Extended Bose–Hubbard model on the kagome bilayer at filling 1

Each site of the infinite kagome bilayer (one layer directly above the other) holds any number of bosons, n = b†b. A site has 4 in-plane bonds and 1 interlayer bond.
H = −Σ_in-plane K_ij − ¼ Σ_interlayer K_ij + ¼ Σ_in-plane n_i n_j + (1/16) Σ_interlayer n_i n_j + Σ u_i, with K_ij = b_i†b_j + h.c. and u = (3/2)n(n − 1).
Bound e, the lowest energy per site at mean density ⟨n⟩ = 1.

Bounds and percentage ranges are rounded outwards (lower ends down, upper ends up). Gaps and other percentages come from the printed numbers.

Anderson's bound writes H as a sum of overlapping cluster Hamiltonians h, each at least its lowest level. A chemical potential handles the density: replacing u by v = u + 0.3n shifts e by 0.3. Each h conserves N = Σ n, so small N can be diagonalized (levels at or near the minimum are rounded down, to certified floors). For the tail of large N, h is bounded by a sum of one-site floors, since ±K_ij ≤ n_i + n_j, and n_i n_j ≥ 0.
An in-plane bond has h = −K₁₂ + ¼n₁n₂ + (4/17)(v₁ + v₂). On |1, 1⟩, |2, 0⟩ (symmetrized) it is [133/340, −2; −2, 72/85]. For N = 0…5 the lowest levels are 0, −0.929, −1.3939, −1.389, −0.913, 0.035. For whole n the floor is (6/17)n² − (109/85)n ≥ 0.6n − 42/17 on each end, so h ≥ 0.6N − 84/17, which is at least −1.3412 from N = 6 on.
An interlayer bond has 1/4 times the h of an in-plane bond.
So e ≥ −0.3 + 2 × (−1.3939) + 1/2 × (−0.3485) ≥ −3.263.

Trial states bound e from above. The best Gutzwiller product of one-site states that was found has probabilities P(0), P(1), … ≈ 0.286, 0.471, 0.205, 0.035, 0.003, <0.001, … with |⟨b⟩| = 0.98. From its unrounded amplitudes, on-site energy 0.994, neighbours' interaction 0.5313 and hopping −4.0488 give e ≤ −2.523. Products of clusters of 2 sites, holding 1/4 of the in-plane bonds, give −2.538. Those of 3 sites, holding 1/2 of the in-plane bonds, give −2.559.

In the table, a cluster's bonds first have equal weights within a class, each with its share of its ends. Then each u, n, K_ij and n_i n_j gets its own weight. The chemical potential is optimized for every entry. Sectors up to the listed N (lower for a row's smaller clusters) are certified one by one, on symmetric states, which hold the lowest level by Perron–Frobenius. A star is all the bonds at one site. A star's rim is the bonds among its tips. An asterisk means that the tail's floor is reached, so a higher N could do better. Gaps from the reweighted bounds to −2.559 are relative to T = 4.05, the size of the hopping energy in the cluster product.
clusters | sites | N ≤ | states in the largest sector | e ≥ (equal) | e ≥ (reweighted) | gap | seconds
bonds | 2, 2 | 24 | 13 | −3.262 | −3.262 | 17% | 0.1
triangles + interlayer bonds | 3, 2 | 12 | 19 | −3.002 | −2.999* | 11% | 0.2
4-rings | 4 | 12 | 119 | −3.084 | −3.084 | 13% | 0.1
stars | 6 | 28 | 15414 | −2.756 | −2.749 | 4.7% | 9
stars with their rims | 6 | 28 | 34952 | −2.777 | −2.748 | 4.7% | 24

Once averaged over the lattice's symmetries, a state has the same ⟨n⟩, ⟨u⟩ and ⟨K⟩ throughout each class, and reweighting exploits that. The optimum of the equally weighted stars with their rims has these uncertified averages:
part | averages | its best share of the class's u or K
α: 1 site of degree 5 | ⟨n⟩ = 0.99, ⟨u⟩ = 0.91 | 0.59
β: 4 sites of degree 2 | ⟨n⟩ = 1.01, ⟨u⟩ = 0.88 | 0.40
γ: 1 site of degree 1 | ⟨n⟩ = 0.98, ⟨u⟩ = 0.65 | 0.01
4 in-plane bonds α–β | ⟨K⟩ = 1.92 | 1.00
1 interlayer bond α–γ | ⟨K⟩ = 1.82 | 1.00
2 in-plane bonds β–β | ⟨K⟩ = 1.98 | <0.01
After reweighting, ⟨u⟩ = 0.86 to 0.90 on sites, ⟨K⟩ = 1.94 on in-plane bonds and ⟨K⟩ = 1.89 on interlayer bonds. Leaving the weights of n, of u or of the bonds unoptimized gives −2.749, −2.765 or −2.771. With all weights free, also making equivalent sites agree on every P(n) up to n = 4 adds nothing visible. Thus −2.748 ≤ e ≤ −2.559, and the Gutzwiller bound is too high by 0.88% to 5.6% of T.

With the hopping scaled by s, using reweighted triangles + interlayer bonds:
s | e ≥ | Gutzwiller e ≤ | its largest |⟨b⟩|
1/4 | 0.011 | 0.290 | 0.82
1/2 | −0.944 | −0.560 | 0.93
3/4 | −1.962 | −1.522 | 0.96
5/4 | −4.044 (limited by the tail) | −3.543 | 0.98
3/2 | −5.095 (limited by the tail) | −4.574 | 0.99
2 | −7.205 (limited by the tail) | −6.655 | 0.99
As e is concave in s, the true hopping energy at s = 1 is at least (−7.205 + 2.559)/1 = −4.646 and at most (−2.559 − 0.011)/0.75 < −3.426.